Four electrons in a row of four wells, in one dimension

Four electrons (ħ = m = 1) move in the continuum on the whole line, in the potential v(x) = −4.5/cosh²(x + 4.5) − 4/cosh²(x + 1.5) − 4/cosh²(x − 1.5) − 4/cosh²(x − 4.5). They have the softened Coulomb repulsion w(r) = 1/√(r² + 0.25). E is the lowest singlet, and E′ the lowest triplet.

Bounds, including those on v, orbital energies and Onsager's cost, are rounded outwards (lower ones down, upper ones up). Gaps come from the printed numbers.

Cutting the line at ±9 with Neumann conditions can only lower E, and v ≥ −0.003 outside. With one, two, three or four electrons out there, their repulsion dropped and the rest bounded as below, the energy is at least −8.551 − 0.003 = −8.554, −6.119 − 2 × 0.003 = −6.125, −3.300 − 3 × 0.003 = −3.309 or −4 × 0.003 = −0.012. So a lower bound for |x| < 9 holds on the whole line, up to −8.554.

Inside the cuts, orbitals 1 to 4 have energies of at least −3.300, −2.996, −2.932, −2.862. Dropping w gives E ≥ −2 × 3.300 − 2 × 2.996 = −12.592.

Onsager: w is positive definite, so the four electrons with countercharges 1.1, 0.7, 0.7 and 0.8 at −4.5, −1.5, 1.5 and 4.5 have energy ≥ 0, self-terms included. In place of their repulsion, v gains 1.1w(|x + 4.5|) + 0.7w(|x + 1.5|) + 0.7w(|x − 1.5|) + 0.8w(|x − 4.5|), at a cost of ½(4 + 1.1² + 0.7² + 0.7² + 0.8²)w(0) + 1.82w(3) + 1.33w(6) + 0.88w(9) ≤ 7.747. The new levels inside the cuts give E ≥ −2 × 1.251 − 2 × 1.194 − 7.747 = −12.637, worse than dropping w.

A preliminary trial state gives E ≤ −10.59. Bazley's inequality w ≥ P[P(w + c)⁻¹P]⁻¹P − c holds for any projection P and shift c > 0. If P keeps the orbital products with energy under the cutoff −10.59 + 6c, all others stay at or above −10.59, and a finite matrix gives the bound. Projected singly, the pairs in the orbitals (1,1,2,2), even or odd under exchange, would trade means for harmonic means:
pair | number | ⟨w⟩ | 1/⟨1/(w + 0.1)⟩ − 0.1
(1,1) even | 1 | 1.391 | 1.204
(1,2) odd | 3 | 0.254 − 0.011 ≈ 0.243 | 0.214
(1,2) even | 1 | 0.254 + 0.011 ≈ 0.265 | 0.217
(2,2) even | 1 | 0.797 | 0.496
First order is about −12.592 + 1.391 + 3 × 0.243 + 0.265 + 0.797 ≈ −9.410. The cutoff −9.99 keeps 76 singlets and gives −10.604. The best trial state's main configurations in the first eight orbitals have these uncertified weights.
orbitals | energy | in that matrix's lowest state | in the best trial state
(1,2,2,3) | −3.300 − 2 × 2.996 − 2.932 = −12.224 | 0.1966 | 0.2002
(1,2,3,4) | −3.300 − 2.996 − 2.932 − 2.862 = −12.090 | 0.1717 | 0.1614
(1,2,3,3) | −3.300 − 2.996 − 2 × 2.932 = −12.160 | 0.1660 | 0.1584
(1,2,4,4) | −3.300 − 2.996 − 2 × 2.862 = −12.020 | 0.1185 | 0.1159
(1,3,4,4) | −3.300 − 2.932 − 2 × 2.862 = −11.956 | 0.1040 | 0.1105
(1,2,2,4) | −3.300 − 2 × 2.996 − 2.862 = −12.154 | 0.0778 | 0.0910
(1,3,3,4) | −3.300 − 2 × 2.932 − 2.862 = −12.026 | 0.0571 | 0.0684
all others | – | 0.1083 | 0.0942

Rayleigh–Ritz with walls at ±9 gives upper bounds, and gaps are relative to w's effect, 2.00.
c | cutoff | Neumann states | lower | upper | gap | time
0.1 | −9.99 | 76 | −10.604 | −10.591 | 0.65% | 50 ms
0.3 | −8.79 | 193 | −10.5967 | −10.5930 | 0.19% | 80 ms
0.7 | −6.39 | 801 | −10.59436 | −10.59389 | 0.024% | 0.37 s
So −10.59436 ≤ E ≤ −10.59389. The trial state has ⟨Σw⟩ ≈ 1.52 and largest natural occupations 1.233, 1.153, 0.851, 0.762, with 1.02, 0.98, 1.00 and 1.00 electrons nearest to x = −4.5, −1.5, 1.5 and 4.5.

The same method encloses the other states.
state | bound without w (inside the cuts) | main orbitals and weight | lower | upper | minus E
lowest triplet | −12.528 | (1,2,2,4), 28% | −10.58960 | −10.58916 | [0.00429, 0.00520]
lowest quintet | −12.090 | (1,2,3,4), 99% | −10.57886 | −10.57871 | [0.01503, 0.01565]
The ratio of the quintet's excitation energy to the triplet's lies in [2.89, 3.65].

Other repulsions give:
w | E | E′ − E
0.1/√(r² + 0.25) | [−12.2953, −12.2938] | [0.0344, 0.0371]
0.25/√(r² + 0.25) | [−11.9110, −11.9062] | [0.0143, 0.0238]
0.5/√(r² + 0.25) | [−11.3844, −11.3806] | [0.0078, 0.0153]
1.5/√(r² + 0.25) | [−9.84113, −9.84072] | [0.00132, 0.00333]